Counting the levels of a potential that changes its power

In the continuum in three dimensions, H = −∇² + V(r) (ħ = 1, mass ½), with V(r) = 30r√(1 + r). For E = 120, 100 and 70, limit the number N(ℓ) of levels below E with angular momentum ℓ, and the total Σ(2ℓ + 1)N(ℓ).

Limits and their constants are rounded outwards to the digits shown (lower ones down, upper ones up), before being turned into whole counts. The tables' limits and the percentages come from the printed numbers.

In t = ln r, N(ℓ) counts the levels of −d²/dt² − q below −λ², where λ = ℓ + ½ and q = r²(E − V). At E = 120, q = 30r²(4 − r√(1 + r)), which peaks at r ≈ 1.5 and vanishes at 2.23. As q ≤ 110.01 ≤ 10.5², only ℓ ≤ 9 can count (Hardy). Each nodal interval needs its own share of ∫q₊^p dt, where q₊ = max(q, 0) (Bargmann for p = 1, otherwise Glaser–Martin–Grosse–Thirring):
∫q₊ dt ≈ 117.74, times 1/2, gives N ≤ 58.87/λ
∫q₊² dt ≈ 8694.6, times 3/16, gives N ≤ 1631/λ³
∫q₊⁴ dt ≈ 7.2414×10⁷, times 945/8192, gives N ≤ 8354000/λ⁷
∫√q₊ dt ≈ 17.433, times 2/π, gives N ≤ 11.10, as V is monotonic (Calogero–Cohn)
Solvable wells in t, with y ∝ r^b, give both limits. Morse's c + A(2y − y²) has ⌈(√A − √(λ² − c))/|b| − ½⌉ levels. A negative count means none. Interval arithmetic proves:
(a) Aimed at ℓ = 0, y = (r/1.5)² allows q ≥ −0.51 + 110(2y − y²), so N ≥ ⌈4.744 − √(λ² + 0.51)/2⌉.
(b) Aimed at ℓ = 0, y = (r/1.5)^(3/2) allows q ≤ 0.23 + 110(2y − y²), so N ≤ ⌈6.493 − 2√(λ² − 0.23)/3⌉.
The table has the three integral limits that depend on λ, which are to be rounded down, and the lettered ones, which are to be rounded up. Then come the range that all the limits prove, Calogero and Cohn's included, and the true N from a validated node count.
ℓ | p=1 | p=2 | p=4 | (a) | (b) | proved | N
0 | 117.8 | 13100 | 1070000000 | 4.30 | 6.40 | 5–7 | 5
1 | 39.3 | 484 | 489000 | 3.91 | 5.55 | 4–6 | 5
2 | 23.6 | 105 | 13700 | 3.44 | 4.86 | 4–5 | 4
3 | 16.9 | 38.1 | 1300 | 2.95 | 4.19 | 3–5 | 4
4 | 13.1 | 17.9 | 224 | 2.46 | 3.52 | 3–4 | 3
5 | 10.8 | 9.81 | 54.9 | 1.97 | 2.85 | 2–3 | 3
6 | 9.06 | 5.94 | 17.1 | 1.47 | 2.18 | 2–3 | 2
7 | 7.85 | 3.87 | 6.26 | 0.97 | 1.51 | 1–2 | 2
8 | 6.93 | 2.66 | 2.61 | 0.47 | 0.84 | 1 | 1
9 | 6.20 | 1.91 | 1.20 | −0.02 | 0.17 | 0–1 | 1
The total, 220, is bracketed by 5 + 12 + 20 + 21 + 27 + 22 + 26 + 15 + 17 = 165 and 7 + 18 + 25 + 35 + 36 + 33 + 39 + 30 + 17 + 19 = 259. For ℓ ≤ 9, Bargmann alone allows 1126, and all the integrals 537. Numerically, as λ rises from ½, N drops at λ ≈ 2.054, 3.963, 5.847, 7.714 and 9.566. These have Σλ ≈ 29.144 and Σλ³ ≈ 1605.2, which are 50% and 98% of their Lieb–Thirring limits, 58.87 and 1631.

At E = 100, q = 100r² − 30r³√(1 + r), which peaks at r ≈ 1.3 and vanishes at 1.94. As q ≤ 69.16 ≤ 8.5², only ℓ ≤ 7 can count. The integrals are about 74.146, 3442.5, 1.1331×10⁷ and 13.843, so N ≤ 37.08/λ, 645.5/λ³, 1307200/λ⁷ and 8.82.
(a) Aimed at ℓ = 0, y = (r/1.3)² allows q ≥ 67(2y − y²), so N ≥ ⌈3.592 − λ/2⌉.
(b) Aimed at ℓ = 0, y = (r/1.3)^(3/2) allows q ≤ 70(2y − y²), so N ≤ ⌈5.078 − 2λ/3⌉.
ℓ | p=1 | p=2 | p=4 | (a) | (b) | proved | N
0 | 74.2 | 5170 | 168000000 | 3.34 | 4.75 | 4–5 | 4
1 | 24.8 | 192 | 76600 | 2.84 | 4.08 | 3–5 | 4
2 | 14.9 | 41.4 | 2150 | 2.34 | 3.42 | 3–4 | 3
3 | 10.6 | 15.1 | 204 | 1.84 | 2.75 | 2–3 | 3
4 | 8.24 | 7.09 | 34.99 | 1.34 | 2.08 | 2–3 | 2
5 | 6.75 | 3.88 | 8.59 | 0.84 | 1.42 | 1–2 | 2
6 | 5.71 | 2.36 | 2.67 | 0.34 | 0.75 | 1 | 1
7 | 4.95 | 1.54 | 0.98 | −0.16 | 0.08 | 0 | 0
The total, 105, is bracketed by 4 + 9 + 15 + 14 + 18 + 11 + 13 = 84 and 5 + 15 + 20 + 21 + 27 + 22 + 13 = 123.

At E = 70, q = 70r² − 30r³√(1 + r), which peaks at r ≈ 1.0 and vanishes at 1.48. As q ≤ 27.59 ≤ 5.5², only ℓ ≤ 4 can count. The integrals are about 29.692, 550.05, 288130 and 8.7725, so N ≤ 14.85/λ, 103.2/λ³, 33240/λ⁷ and 5.59.
(a) Aimed at ℓ = 0, y = r² allows q ≥ 27(2y − y²), so N ≥ ⌈2.098 − λ/2⌉.
(b) Aimed at ℓ = 0, y = r^(3/2) allows q ≤ 28(2y − y²), so N ≤ ⌈3.028 − 2λ/3⌉.
ℓ | p=1 | p=2 | p=4 | (a) | (b) | proved | N
0 | 29.7 | 826 | 4260000 | 1.84 | 2.70 | 2–3 | 3
1 | 9.90 | 30.6 | 1950 | 1.34 | 2.03 | 2–3 | 2
2 | 5.94 | 6.61 | 54.5 | 0.84 | 1.37 | 1–2 | 1
3 | 4.25 | 2.41 | 5.17 | 0.34 | 0.70 | 1 | 1
4 | 3.30 | 1.14 | 0.89 | −0.16 | 0.03 | 0 | 0
The total, 21, is bracketed by 2 + 6 + 5 + 7 = 20 and 3 + 9 + 10 + 7 = 29.